Is there a gap in a qubit chain with the moves 0010 ↔ 1000 and 0111 ↔ 1101 ↔ 1110?

Each site of an infinite chain has the states |0⟩, |1⟩, and H = Σhᵢ, where hᵢ acts on 4 consecutive sites as 2P₁ + 2P₂ + P₃, with orthogonal projectors on
P₁: 2|0010⟩ − 3|1000⟩
P₂: 2|0111⟩ − 3|1101⟩ − |1110⟩
P₃: |1111⟩
Bound Δ, the infimum of the positive spectrum over all finite defects and domain walls between zero-energy states.

All bounds are rounded outwards (lower ones down, upper ones up).

The moves conserve the count N(1). Up to period 3, the repeating patterns on which no term acts are 0 and 01.

Upper bounds. H maps a finite defect in such patterns only to other shapes and positions of it, and any positive level among these is at least Δ (z is the Bloch phase per step, tried at ±1). A search of hundreds of defects for low levels gave these examples:
- …000 1 000… only hops, in steps of 2. On it 13H = 26 − 12z − 12z⁻¹. At z = 1 this is 2/13.
- …1010 0101… reaches more than 1000 shapes. Keeping 3, 10, 40, 200, 1000 of them, always adding the narrowest neighbour (widths up to 5, 6, 8, 10, 13), and minimizing ⟨H²⟩/⟨H⟩, which ignores zero modes, gives Δ ≤ 0.392, 0.284, 0.165, 0.110, 0.0662, the last at z = 1.

On 5 sites, h₁+h₂ splits the strings on which it acts into connected classes:
00010 01000 (and 3 more with this spectrum): [[8,−12], [−12,18]]/13, eigenvalues 0, 2
00111 01101 01110 11010 11100: [[4,−6,−2,0,0], [−6,9,3,0,0], [−2,3,5,−6,−2], [0,0,−6,9,3], [0,0,−2,3,1]]/7, eigenvalues 0 (×3), 12/7, 16/7
01111 10111 11011 11101 11110: [[11,0,−6,−2,0], [0,4,0,−6,−2], [−6,0,9,3,0], [−2,−6,3,10,3], [0,−2,0,3,8]]/7, characteristic polynomial x(49x⁴ − 294x³ + 593x² − 465x + 121), eigenvalues 0, 0.554, 0.878, 1.91, 2.66
11111: 2

On 7 sites, h₁+h₂+h₃+h₄ has these classes:
0000010 0001000 0100000 (and 5 more with this spectrum): [[8,−12,0], [−12,26,−12], [0,−12,18]]/13, eigenvalues 0, 14/13, 38/13
the 13 strings connected to 0000111: eigenvalues 0 (×5), 0.163, 1.39, 1.59, 1.84, …
0001001 0100001 (and 8 more with this spectrum): [[8,−12], [−12,18]]/13, eigenvalues 0, 2
the 26 strings connected to 0001111: eigenvalues 0 (×7), 0.198, 0.469, 0.522, 0.579, …
0010010 0011000 1000010 1001000 1100000: [[16,−12,−12,0,0], [−12,18,0,0,0], [−12,0,26,−12,0], [0,0,−12,26,−12], [0,0,0,−12,18]]/13, eigenvalues 0, 0.616, 1.59, 2.41, 3.38
the 21 strings connected to 0011111: eigenvalues 0 (×2), 0.185, 0.376, 0.435, 0.562, …
0111111 1011111 1101111 1110111 1111011 1111101 1111110: [[25,0,−6,−2,0,0,0], [0,18,0,−6,−2,0,0], [−6,0,20,3,−6,−2,0], [−2,−6,3,14,3,−6,−2], [0,−2,−6,3,17,3,0], [0,0,−2,−6,3,24,3], [0,0,0,−2,0,3,22]]/7, eigenvalues 0.902, 1.68, 2.50, 2.95, …
1111111: 4

Lower bounds. Let εₘ be the least nonzero level of m consecutive terms with open ends. Terms more than 3 apart commute, so their products are ≥ 0, and ‖h‖ ≤ 2. Squaring the block and adding its translates, as Knabe did, then gives Δ ≥ (mεₘ − 3² × 2)/(m − 3), which no length below makes positive. A semidefinite program also looks for a γ for which H² − γH splits into positive m-term pieces and positive distant products, so Δ ≥ γ.
m | largest matrix | εₘ ≥ | in the class of | unknowns in the program | γ | seconds
4 | 26 | 0.1626 | 0000111 | 90 | fails (≈ −1.3) | 0.05
5 | 54 | 0.1197 | 00000111 | 482 | fails (≈ −1.0) | 0.2
6 | 115 | 0.0114 | 000000111 | 2439 | fails (≈ −0.78) | 4
7 | 222 | 0.00481 | 0000000111 | – | not run | 0.1

So Δ ≤ 0.0662, and none of these lower bounds is positive.